Where Temple's bound loses for ¹A₁, ³A₁ and ³B₂ in LiHe₂⁵⁺ (isosceles triangle with apex angle 90°, R = 2 bohr)

Two electrons move in the continuum around fixed nuclei: He(1) and He(2) are each a distance R from Li, at an angle of 90°, where R = 2. In atomic units Ĥ = h₁ + h₂ + 1/r₁₂, with h = −∇²/2 − 2/r_He(1) − 3/r_Li − 2/r_He(2). Energies omit the nuclear repulsion, 2·6/2 + 4/2.828 ≈ 7.414. The point group is C2v, with He(1) at (0, 1.41, −0.61), Li at (0, 0, 0.81) and He(2) at (0, −1.41, −0.61). In each of the sectors ¹A₁ (totally symmetric), ³A₁ and ³B₂ (transforming like y), the levels are E₀ ≤ E₁ ≤ …, with each multiplet counted once. How is a trial function's residual spread over kinetic energy, and what does weighting it gain?

Bounds are rounded outwards (lower ones and ρ down, upper ones up), and gaps and percentages come from the printed numbers. Gaps, w and w·m are rounded up, and shares of ‖r‖² down.

Certified lower bounds on the levels of h include −6.525 (1a₁), −4.318 (2a₁), −4.221 (1b₂), −2.860 (3a₁), −2.762 (2b₂) and −2.548 (4a₁). Their sums bound the levels of Ĥ, as the repulsion is positive. Bazley's projection, 1/r₁₂ ≥ (Q r₁₂ Q)⁻¹ with Q spanned by the pairs of 38 orbitals, restores part of it:

sector | some low configurations without repulsion | Bazley's E₀ ≥ | Bazley's E₁ ≥
¹A₁ | (1a₁)² −13.050, 1a₁ 2a₁ −10.843, 1a₁ 3a₁ −9.385 | −11.499 | −10.229
³A₁ | 1a₁ 2a₁ −10.843, 1a₁ 3a₁ −9.385, 1a₁ 4a₁ −9.073 | −10.298 | −8.759
³B₂ | 1a₁ 1b₂ −10.746, 1a₁ 2b₂ −9.287, 2a₁ 1b₂ −8.539 | −10.217 | −8.604

For a normalized ψ of K symmetrized correlated Gaussians, λ = ⟨Ĥ⟩ is an upper bound and r = (Ĥ − λ)ψ is the residual. If λ < ρ ≤ E₁, then (Ĥ − E₀)(Ĥ − ρ) ≥ 0, which gives Temple's E₀ ≥ λ − ‖r‖²/(ρ − λ). Even with half its kinetic energy, h is certified to stay above −12.9. So with T the electrons' kinetic energy and any s > 0, Ĥ + c ≥ (T + s)/2 for c = 25.8 + s/2. Dividing the product by Ĥ + c discounts the residual's short wavelengths, and gives the weighted bound E₀ ≥ λ − μ(ρ + c)/(ρ − λ) for a certified μ ≥ 2⟨r|(T + s)⁻¹|r⟩. Both norms are rounded up far enough to cover the rounding of λ.

Both norms come from m(t) = ⟨r|exp(−tT)|r⟩, in which kinetic energies above about 1/t are damped: ‖r‖² = m(0), and μ must be at least 2∫exp(−st)m(t)dt over t > 0. That integrand is convex, so trapezoids overestimate it, and any μ ≥ Σ w·m will do. The weight w is exp(−st) times the lengths of the intervals beside t, with 2/s for the unbounded one. Each sector's first table has m for several bases, and that sum for the largest, all rounded up. Its second compares some smaller bases' gaps with their error, estimated by the height δ of their λ above the best one.

¹A₁ has ρ = −10.229, s = 5 and c = 28.3:

t | m, K = 16 | m, K = 64 | m, K = 256 | w | w·m
0 | 7.66 | 1.22 | 0.299 | 2.00×10⁻⁷ | 5.98×10⁻⁸
2×10⁻⁷ | not computed | not computed | 0.0376 | 1.00×10⁻⁶ | 3.76×10⁻⁸
1×10⁻⁶ | not computed | not computed | 0.00678 | 4.80×10⁻⁶ | 3.26×10⁻⁸
5×10⁻⁶ | not computed | 0.162 | 0.00170 | 1.90×10⁻⁵ | 3.23×10⁻⁸
2×10⁻⁵ | not computed | 0.0705 | 0.000697 | 9.50×10⁻⁵ | 6.63×10⁻⁸
0.0001 | 1.65 | 0.0215 | 0.000257 | 0.000480 | 1.24×10⁻⁷
0.0005 | 0.554 | 0.00590 | 8.66×10⁻⁵ | 0.00190 | 1.65×10⁻⁷
0.002 | 0.191 | 0.00185 | 2.90×10⁻⁵ | 0.00941 | 2.73×10⁻⁷
0.01 | 0.0412 | 0.000436 | 6.91×10⁻⁶ | 0.0457 | 3.16×10⁻⁷
0.05 | 0.00917 | 9.07×10⁻⁵ | 1.01×10⁻⁶ | 0.148 | 1.50×10⁻⁷
0.2 | 0.00179 | 1.45×10⁻⁵ | 1.27×10⁻⁷ | 0.203 | 2.58×10⁻⁸

The sum is at most 1.29×10⁻⁶. With μ = 1.29×10⁻⁶ and λ = −11.3545934 the gap is 1.29×10⁻⁶·18.071/1.1255934 ≤ 0.0000208, against Temple's 0.299/1.1255934 ≤ 0.266. So E₀ ∈ [−11.3546142, −11.3545934].

K | λ | δ | ‖r‖² | μ | Temple gap/δ | weighted gap/δ
1 | −10.548 | 0.807 | 39.5 | 1.34 | 153 | 94
2 | −11.129 | 0.226 | 35.5 | 0.408 | 175 | 36
4 | −11.282 | 0.0726 | 23.2 | 0.121 | 303 | 29
8 | −11.332 | 0.0226 | 13.8 | 0.0383 | 554 | 28

³A₁ has ρ = −8.759, s = 5 and c = 28.3:

t | m, K = 16 | m, K = 64 | m, K = 256 | w | w·m
0 | 6.33 | 1.55 | 0.271 | 1.00×10⁻⁶ | 2.71×10⁻⁷
1×10⁻⁶ | not computed | not computed | 0.00971 | 5.00×10⁻⁶ | 4.86×10⁻⁸
5×10⁻⁶ | not computed | 0.393 | 0.00278 | 1.90×10⁻⁵ | 5.29×10⁻⁸
2×10⁻⁵ | not computed | 0.135 | 0.00106 | 9.50×10⁻⁵ | 1.01×10⁻⁷
0.0001 | 1.78 | 0.0359 | 0.000414 | 0.000480 | 1.99×10⁻⁷
0.0005 | 0.724 | 0.0102 | 0.000161 | 0.00190 | 3.06×10⁻⁷
0.002 | 0.249 | 0.00329 | 6.39×10⁻⁵ | 0.00941 | 6.02×10⁻⁷
0.01 | 0.0533 | 0.000878 | 1.64×10⁻⁵ | 0.0457 | 7.50×10⁻⁷
0.05 | 0.0122 | 0.000207 | 2.78×10⁻⁶ | 0.148 | 4.12×10⁻⁷
0.2 | 0.00247 | 3.66×10⁻⁵ | 3.33×10⁻⁷ | 0.203 | 6.76×10⁻⁸

The sum is at most 2.82×10⁻⁶. With μ = 2.82×10⁻⁶ and λ = −10.2783843 the gap is 2.82×10⁻⁶·19.541/1.5193843 ≤ 0.0000363, against Temple's 0.271/1.5193843 ≤ 0.179. So E₀ ∈ [−10.2784206, −10.2783843].

K | λ | δ | ‖r‖² | μ | Temple gap/δ | weighted gap/δ
1 | −9.324 | 0.954 | 28.3 | 1.32 | 53 | 48
2 | −9.872 | 0.406 | 27.5 | 0.556 | 61 | 24
4 | −10.175 | 0.103 | 20.8 | 0.179 | 143 | 24
8 | −10.253 | 0.0254 | 10.7 | 0.0449 | 282 | 23

³B₂ has ρ = −8.604, s = 5 and c = 28.3:

t | m, K = 16 | m, K = 64 | m, K = 256 | w | w·m
0 | 8.27 | 1.18 | 0.241 | 1.00×10⁻⁶ | 2.41×10⁻⁷
1×10⁻⁶ | not computed | not computed | 0.00685 | 5.00×10⁻⁶ | 3.43×10⁻⁸
5×10⁻⁶ | not computed | 0.243 | 0.00189 | 1.90×10⁻⁵ | 3.60×10⁻⁸
2×10⁻⁵ | not computed | 0.0952 | 0.000814 | 9.50×10⁻⁵ | 7.74×10⁻⁸
0.0001 | 2.87 | 0.0273 | 0.000349 | 0.000480 | 1.68×10⁻⁷
0.0005 | 0.793 | 0.00755 | 0.000152 | 0.00190 | 2.89×10⁻⁷
0.002 | 0.210 | 0.00262 | 6.24×10⁻⁵ | 0.00941 | 5.88×10⁻⁷
0.01 | 0.0519 | 0.000754 | 1.59×10⁻⁵ | 0.0457 | 7.27×10⁻⁷
0.05 | 0.0105 | 0.000163 | 2.77×10⁻⁶ | 0.148 | 4.10×10⁻⁷
0.2 | 0.00210 | 2.36×10⁻⁵ | 3.50×10⁻⁷ | 0.203 | 7.11×10⁻⁸

The sum is at most 2.65×10⁻⁶. With μ = 2.65×10⁻⁶ and λ = −10.1971817 the gap is 2.65×10⁻⁶·19.696/1.5931817 ≤ 0.0000328, against Temple's 0.241/1.5931817 ≤ 0.152. So E₀ ∈ [−10.1972145, −10.1971817].

K | λ | δ | ‖r‖² | μ | Temple gap/δ | weighted gap/δ
1 | −9.218 | 0.979 | 28.4 | 1.34 | 47 | 44
2 | −9.773 | 0.424 | 28.1 | 0.605 | 57 | 24
4 | −10.085 | 0.112 | 21.2 | 0.189 | 128 | 22
8 | −10.168 | 0.0292 | 11.8 | 0.0494 | 258 | 21

At most 2.72 m(t) of ‖r‖² can lie at kinetic energies T < 1/t, so the rest lies higher. That share is shown for the largest basis, using a lower bound on its ‖r‖². The table also gives the factors by which the error and the two norms fall as K grows, and the enclosure's width relative to the ionization energy (the ion's ground energy, from a separate trial function, less this level's upper bound: −6.517 + 11.354 = 4.837 for ¹A₁, −6.517 + 10.278 = 3.761 for ³A₁, −6.517 + 10.197 = 3.680 for ³B₂).

sector | share of ‖r‖² | K | δ falls by | μ by | ‖r‖² by | width | seconds for the largest basis
¹A₁ | 1 − 2.72·0.00678/0.298 ≥ 93% at T > 1000000 | 2 → 8 | 10 | 11 | 2.6 | 0.00043% | 78
³A₁ | 1 − 2.72·0.00971/0.270 ≥ 90% at T > 1000000 | 2 → 8 | 16 | 12 | 2.6 | 0.00097% | 77
³B₂ | 1 − 2.72·0.00685/0.240 ≥ 92% at T > 1000000 | 2 → 8 | 15 | 12 | 2.4 | 0.00089% | 70